Handy–Bessis bounds for the well exp(x) + exp(−x) + 2 exp(−2x) + exp(−3x)

A particle on the whole line has H = p² + V, with V = exp(x) + exp(−x) + 2 exp(−2x) + exp(−3x) and ħ = 2m = 1. Bound the lowest level, E₀.

Bounds, including derived ones, are rounded outwards (lower ones down, upper ones up). Widths and widening factors come from the printed numbers.

In z = eˣ the potential is z + z⁻¹ + 2z⁻² + z⁻³, and a prime is d/dx = z d/dz. The lowest state has no node, so μₜ = ∫zᵗψ dx are the moments of a positive measure. For a test function h, (H − E)h = R with
  R = −h″ + (z + z⁻¹ + 2z⁻² + z⁻³ − E)h.
At E = E₀, ∫Rψ dx = 0. Taking h = zᵗ for any integer t gives
  μₜ₊₁ − [t² + E]μₜ + μₜ₋₁ + 2μₜ₋₂ + μₜ₋₃ = 0
With μ₀ = 1, in terms of E, μ₁, μ₋₁ and μ₂,
  μ₋₃ = 2 + E − 3μ₁ − 2Eμ₁ + 3μ₋₁ + 2μ₂
  μ₋₄ = −4 − 2E + 5μ₁ + 3Eμ₁ − 3μ₋₁ + Eμ₋₁ − 3μ₂
  μ₋₂ = −1 + μ₁ + Eμ₁ − 2μ₋₁ − μ₂
  μ₋₅ = 2 + 2E − 3μ₁ + Eμ₁ + E²μ₁ − 6μ₋₁ − 4Eμ₋₁ − Eμ₂

Their Hankel matrix must be positive, also when weighted by z. Where that fails, some h has R > 0, which the integral above forbids at E₀. At E = 4,
  h = z⁴ + 4000z² − 70000z + 508000 − 410000z⁻¹ + 100000z⁻²
  h″ = 16z⁴ + 16000z² − 70000z − 410000z⁻¹ + 400000z⁻²
  R = z⁵ − 20z⁴ + 4001z³ − 101998z² + 862001z − 2504000 + 2522000z⁻¹ − 264000z⁻² − 212000z⁻³ − 210000z⁻⁴ + 100000z⁻⁵
R is positive for z > 0, with minimum 2200 at z ≈ 2.02. As h > 0 too, the local energy E + R/h exceeds E, and E₀ > 4 (Barta).
At E = 6,
  h = z⁵ − 100z⁴ + 4200z³ − 83000z² + 830000z − 3470000 + 3560000z⁻¹ − 1400000z⁻² + 200000z⁻³
  h″ = 25z⁵ − 1600z⁴ + 37800z³ − 332000z² + 830000z + 3560000z⁻¹ − 5600000z⁻² + 1800000z⁻³
  R = z⁶ − 131z⁵ + 6401z⁴ − 146098z³ + 1664001z² − 9354700z + 25048200 − 28213000z⁻¹ + 11650000z⁻² − 750000z⁻³ + 960000z⁻⁴ − 1000000z⁻⁵ + 200000z⁻⁶
R is positive for z > 0, with minimum 23000 at z ≈ 4.65. Here h changes sign at z ≈ 0.562 and 7.32. Kept only where h < 0, so that hR < 0, the test function is a trial state of energy below E, so E₀ < 6.
The table has the best bounds found as more moments are used, each with an exactly checked h. Diagonalization guides the search for E. The interval's width is relative to the first excitation energy, E₁ − E₀ ≈ 3.80.

moments | matrix size | E₀ | width | seconds
z⁻² to z² | 3 | ≥ 2.1 | — | 0.02
z⁻³ to z³ | 4 | ≥ 3.3 | — | 0.03
z⁻⁴ to z⁴ | 5 | ≥ 3.3 | — | 0.04
z⁻⁵ to z⁵ | 6 | [4.3, 41.3] | 9.7 | 0.07
z⁻⁶ to z⁶ | 7 | [4.3, 5.9] | 0.42 | 0.06
z⁻⁷ to z⁷ | 8 | [4.64, 5.9] | 0.33 | 0.07
z⁻⁸ to z⁸ | 9 | [4.64, 5.38] | 0.19 | 0.08
z⁻¹⁰ to z¹⁰ | 11 | [4.79, 5.18] | 0.10 | 0.1
z⁻¹² to z¹² | 13 | [4.88, 5.05] | 0.045 | 0.2
z⁻¹⁴ to z¹⁴ | 15 | [4.925, 4.990] | 0.017 | 0.2
z⁻¹⁶ to z¹⁶ | 17 | [4.941, 4.968] | 0.0071 | 0.4

With moments from z⁻¹⁰ to z¹⁰: leaving out the matrix weighted by z widens the interval to [4.69, 5.18], by a factor of 1.3.

Let E* be the lowest level for V = exp(x) + 0.5 exp(−x) + 2 exp(−2x) + exp(−3x). With test functions h,
  R = −h″ + (z + 0.5z⁻¹ + 2z⁻² + z⁻³ − E)h
  μₜ₊₁ − [t² + E]μₜ + 0.5μₜ₋₁ + 2μₜ₋₂ + μₜ₋₃ = 0
  μ₋₃ = 1 + E − 3μ₁ − 2Eμ₁ + 3.5μ₋₁ + 2μ₂
  μ₋₄ = −2.75 − 2E + 5.5μ₁ + 3.5Eμ₁ − 5μ₋₁ + Eμ₋₁ − 3.5μ₂
  μ₋₂ = −0.5 + μ₁ + Eμ₁ − 2μ₋₁ − μ₂
At E = 3.8,
  h = z⁴ − 100z³ + 6000z² − 90000z + 560000 − 430000z⁻¹ + 100000z⁻²
  h″ = 16z⁴ − 900z³ + 24000z² − 90000z − 430000z⁻¹ + 400000z⁻²
  R = z⁵ − 119.8z⁴ + 7280.5z³ − 136848z² + 994801z − 2591100 + 2270000z⁻¹ + 35000z⁻² − 250000z⁻³ − 230000z⁻⁴ + 100000z⁻⁵
R is positive for z > 0, with minimum 7700 at z ≈ 1.92. Also h > 0, so E* > 3.8.
Moments from z⁻¹⁶ to z¹⁶ put E* in [4.686, 4.710], and E* − E₀ in [−0.282, −0.231].